Weighted cluster bounds for the extended Hubbard model on a two-dimensional net with triangles, 8-rings and four sites per cell at n = 1

Spin-½ electrons move on an infinite two-dimensional lattice with sites A, B, C and D in each cell. Each cell's bonds, with the far end's cell offset in brackets, are of four types:
  α: A–B, C–B(1,1)
  β: A–C
  γ: B–D, B–D(0,1)
  δ: B–B(0,1)
Coordination numbers are 2 for A, C and D, and 6 for B.

  H = Σ_bonds [−t T_ij + V q_i q_j] + Σ_sites (U/2) q_i²,

with T_ij = Σ_σ (c†_iσ c_jσ + h.c.) and q_i = n_i − 1. Here t = 1, V = −0.5 and U = 5. There is n = 1 electron per site, and e is the ground-state energy per site. How well do clusters of 2 to 8 sites bound e from below?

Bounds are rounded outwards (lower ones down, upper ones up), and levels are rounded down unless marked “about”. Unless stated otherwise, gaps and percentages come from the printed numbers.

Single bonds. Sharing each site's terms equally among its bonds writes H as a sum of two-site operators h.
  α, 2 per cell (1 = A, 2 = B): h = −T_12 − 0.5 q_1 q_2 + 1.25 q_1² + (5/12) q_2². With N = 0 to 4 electrons the lowest levels are 7/6, −0.25, 13/12 − (1/12)√745 ≥ −1.1913, −0.25 and 7/6.
  β, 1 per cell (1 = A, 2 = C): h = −T_12 − 0.5 q_1 q_2 + 1.25(q_1² + q_2²). The levels are 2, 0.25, −1, 0.25 and 2.
  γ, 2 per cell (1 = B, 2 = D): h = −T_12 − 0.5 q_1 q_2 + (5/12) q_1² + 1.25 q_2². The levels are 7/6, −0.25, 13/12 − (1/12)√745 ≥ −1.1913, −0.25 and 7/6.
  δ, 1 per cell (1 = B, 2 = B): h = −T_12 − 0.5 q_1 q_2 + (5/12)(q_1² + q_2²). The levels are 1/3, −7/12, 2/3 − (2/3)√10 ≥ −1.4416, −7/12 and 1/3.
The minima add, so e ≥ [2 × (−1.1913) − 1 + 2 × (−1.1913) − 1.4416]/4 = −1.8017.

Upper bounds come from trial states. Uncorrelated sites, filled at random so as to minimize just the on-site terms, have energy 0. A Hartree–Fock state in a doubled cell (local spins up to 0.43, hardly any net spin) gives e ≤ −0.4488. Separate strips holding 11/12 of the bonds, in matrix-product states of bond dimension 120, give e ≤ −0.4955. A gap is the distance from a lower bound to −0.4955, relative to the energy 0.4955 gained over the uncorrelated sites.

Anderson's clusters. Averaging a ground state over the lattice's symmetries keeps its energy and gives equivalent terms equal means. The equivalent sites are A ~ C. So if a cluster operator h has the same total coefficient, for each type of term, as one cell of H − μ Σ q_i, then 4e = ⟨h⟩, which is at least the lowest level λ of h over all sectors of particle number and Sᶻ. Each bound has its own best μ, and a cluster's means refer to a mixture of the lowest states of h with the right density. Several clusters (I, II, …) may share h, and then their λ add. In equal sharing, each of them counts once for every symmetric copy that it has per cell. The table gives the lower bound on e when each total is shared equally, and when the shares are optimized. Sites are named by position, so B10 is site B of cell (1,0).
row | sites | shape | bonds | largest sector | equal weights | optimized | gap | seconds
(a) | B00 B01 D01; A00 B00 C00 | triangle; path | 2γ 1δ; 1α 1β | 9 | −1.0825 | −0.9546 | 93% | <0.1
(b) | A00 B00 B01 D01; A00 B00 C00 D00 | triangle, one dangling site; path | 1α 2γ 1δ; 1α 1β 1γ | 36 | −1.0018 | −0.8493 | 71% | 0.2
(c) | A00 B00 B01 D01; A00 B00 C00 B11 | triangle, one dangling site; path | 1α 2γ 1δ; 2α 1β | 36 | −0.9755 | −0.8344 | 68% | 0.1
(d) | A00 B00 C00 B01 D01 | triangle, two dangling sites | 1α 1β 2γ 1δ | 100 | −0.9344 | −0.7894 | 59% | 0.1
(e) | A00 B00 C00 A01 B01 D01 | triangle, three dangling sites | 2α 1β 2γ 1δ | 400 | −0.8626 | −0.7778 | 57% | 0.4
(f) | A00 B00 C00 B01 D01 B11 | triangle, three dangling sites | 2α 1β 2γ 1δ | 400 | −0.8602 | −0.7652 | 54% | 0.4
(g) | A00 C00 B10 B11 D11 B12 D12 | two triangles, two dangling sites | 1α 1β 4γ 2δ | 1225 | −0.9123 | −0.7213 | 46% | 0.8
(h) | A00 C00 B10 A11 B11 D11 B12 D12 | two triangles, three dangling sites | 2α 1β 4γ 2δ | 4900 | −0.8324 | −0.6572 | 33% | 9
With equal weights (g) loses to some smaller cluster. Optimized, (d) with 5 sites beats every equal-weight row.

Number the sites as listed, from 1. Row (a) has bonds γ 13 23, δ 12 in I and α 12, β 13 in II. Its optimized weights, at μ = 0.15, round to
  h on I = −2(T_13 + T_23)/2 − T_12 + 2.11(q_1² + q_2²)/2 + 2.5 q_3² − (q_1 q_3 + q_2 q_3)/2 − 0.5 q_1 q_2 − 0.51(q_1 + q_2)/2 − 0.15 q_3.
  h on II = −2 T_12 − T_13 + 5 q_1² + 0.39 q_2² − q_1 q_2 − 0.5 q_1 q_3 − 0.25 q_1 − 0.05 q_3 + 0.36 q_2.
With 0, 1, 2, … electrons the lowest levels are about 3.77, 0.87, −1.502, −1.503, −0.83, 0.47, 2.45 on I; 3.83, −0.83, −2.316, −2.316, −2.310, −0.38, 3.95 on II. The proved minima give e ≥ [−1.5026 − 2.3158]/4 = −0.9546.

Row (e) has bonds α 12 45, β 13, γ 26 56, δ 25. Its optimized weights, at μ = 0.49, round to
  h = −1.77 T_12 − 0.23 T_45 − T_13 − 1.16 T_26 − 0.84 T_56 − T_25 + 4.49 q_1² + 0.44 q_3² + 0.07 q_4² + 2 q_2² + 0.5 q_5² + 2.5 q_6² − 0.46 q_1 q_2 − 0.54 q_4 q_5 − 0.5 q_1 q_3 − 0.32 q_2 q_6 − 0.68 q_5 q_6 − 0.5 q_2 q_5 − 0.61 q_1 − 0.35 q_3 − 0.02 q_4 − 0.21 q_2 − 0.28 q_5 − 0.49 q_6.
The levels are about 8.96, 3.74, 0.14, −1.89, −3.080, −3.112, −3.116, −3.114, −3.06, −2.87, −1.61, 0.90, 5.04. The proved minimum gives e ≥ −3.1161/4 ≥ −0.7791. A separate certificate, not shown, has less rounded coefficients, and its own minimum over all particle numbers gives −0.7778.

Row (f) has bonds α 12 36, β 13, γ 25 45, δ 24. Its optimized weights, at μ = 0.13, round to
  h = −1.61 T_12 − 0.39 T_36 − T_13 − 1.31 T_25 − 0.69 T_45 − T_24 + 3.46 q_1² + 1.54 q_3² + 2.16 q_2² + 0.27 q_4² + 0.07 q_6² + 2.5 q_5² − 0.82 q_1 q_2 − 0.18 q_3 q_6 − 0.5 q_1 q_3 − 0.52 q_2 q_5 − 0.48 q_4 q_5 − 0.5 q_2 q_4 − 0.13 q_1 − 0.13 q_3 + 0.04 q_2 − 0.32 q_4 + 0.15 q_6 − 0.13 q_5.
The levels are about 7.52, 3.72, 0.50, −1.47, −3.015, −3.059, −3.063, −2.95, −2.57, −1.46, 0.18, 2.97, 6.48. The proved minimum gives e ≥ −3.0633/4 ≥ −0.7659. A separate certificate with less rounded coefficients gives −0.7652.

Row (g) has bonds α 24, β 12, γ 35 45 47 67, δ 34 46. In its certificate, at μ = 0.25, h is the sum over rows of the coefficient times the average of the operators.
operators | equal share | mean at equal shares (uncertified) | optimized coefficient, rounded
T_ij on γ bonds, total −2:
  T_35, T_67 | 1/2 | 1.28 | −0.52
  T_45, T_47 | 1/2 | 0.27 | −1.48
q_i² on A and C, total 5:
  q_1² | 1/2 | 0.05 | 0.56
  q_2² | 1/2 | 0.28 | 4.44
q_i² on B, total 2.5:
  q_3², q_6² | 2/3 | 0.14 | 0.27
  q_4² | 1/3 | 0.31 | 2.23
q_i q_j on γ bonds, total −1:
  q_3 q_5, q_6 q_7 | 1/2 | −0.12 | −0.53
  q_4 q_5, q_4 q_7 | 1/2 | −0.01 | −0.47
q_i on A and C, total −0.5:
  q_1 | 1/2 | 0.002 | −0.22
  q_2 | 1/2 | 0.01 | −0.28
q_i on B, total −0.25:
  q_3, q_6 | 2/3 | −0.01 | −0.16
  q_4 | 1/3 | 0.06 | −0.09
The terms that leave no choice add −2 T_24 − T_12 − (T_34 + T_46)/2 + 2.5(q_5² + q_7²)/2 − q_2 q_4 − 0.5 q_1 q_2 − 0.5(q_3 q_4 + q_4 q_6)/2 − 0.25(q_5 + q_7)/2.
The levels are about 8.00, 3.48, 0.59, −0.67, −1.76, −2.55, −2.885, −2.885, −2.83, −2.66, −2.28, −1.46, −0.57, 1.95, 6.00. The proved minimum gives e ≥ −2.8852/4 = −0.7213. Equal weights let ⟨T_35⟩ exceed ⟨T_45⟩ by 1.01, and the optimum brings both to about 0.63.

Reweighting (g) gains 0.1910, or 46% of its gap at equal weights. By the unrounded bounds of separate runs, reweighting only q_i² gives 55% of that gain, only T_ij gives 36%, only q_i q_j gives 21% and only q_i gives 2%. Reweighting all but q_i² gives 38%, all but T_ij gives 84%, all but q_i q_j gives over 99% and all but q_i gives over 99%.

The gap 0.2258 of (g) splits among the terms of H by the difference of their uncertified means:
term | coefficient per site | mean in the bound | in the best trial state | part of the gap
T_ij on α bonds | −0.5 | 1.0936 | 0.7120 | 0.191
T_ij on β bonds | −0.25 | 1.0401 | 0.5173 | 0.131
T_ij on γ bonds | −0.5 | 0.6268 | 0.6512 | −0.012
T_ij on δ bonds | −0.25 | 0.6132 | 0.3171 | 0.074
q_i² on A and C | 1.25 | 0.1986 | 0.1130 | −0.107
q_i² on B | 0.625 | 0.2853 | 0.2373 | −0.030
q_i q_j on α bonds | −0.25 | −0.0949 | −0.0471 | −0.012
q_i q_j on β bonds | −0.125 | −0.0774 | −0.0389 | −0.005
Three smaller terms, not listed, make up −0.004.

Result: −0.6572 ≤ e ≤ −0.4955, a gap of 33%. The lower bound comes from row (h), by a separate certificate that is not shown. The best mean-field energy found, −0.4488, is too high by 0.0467 to 0.2084.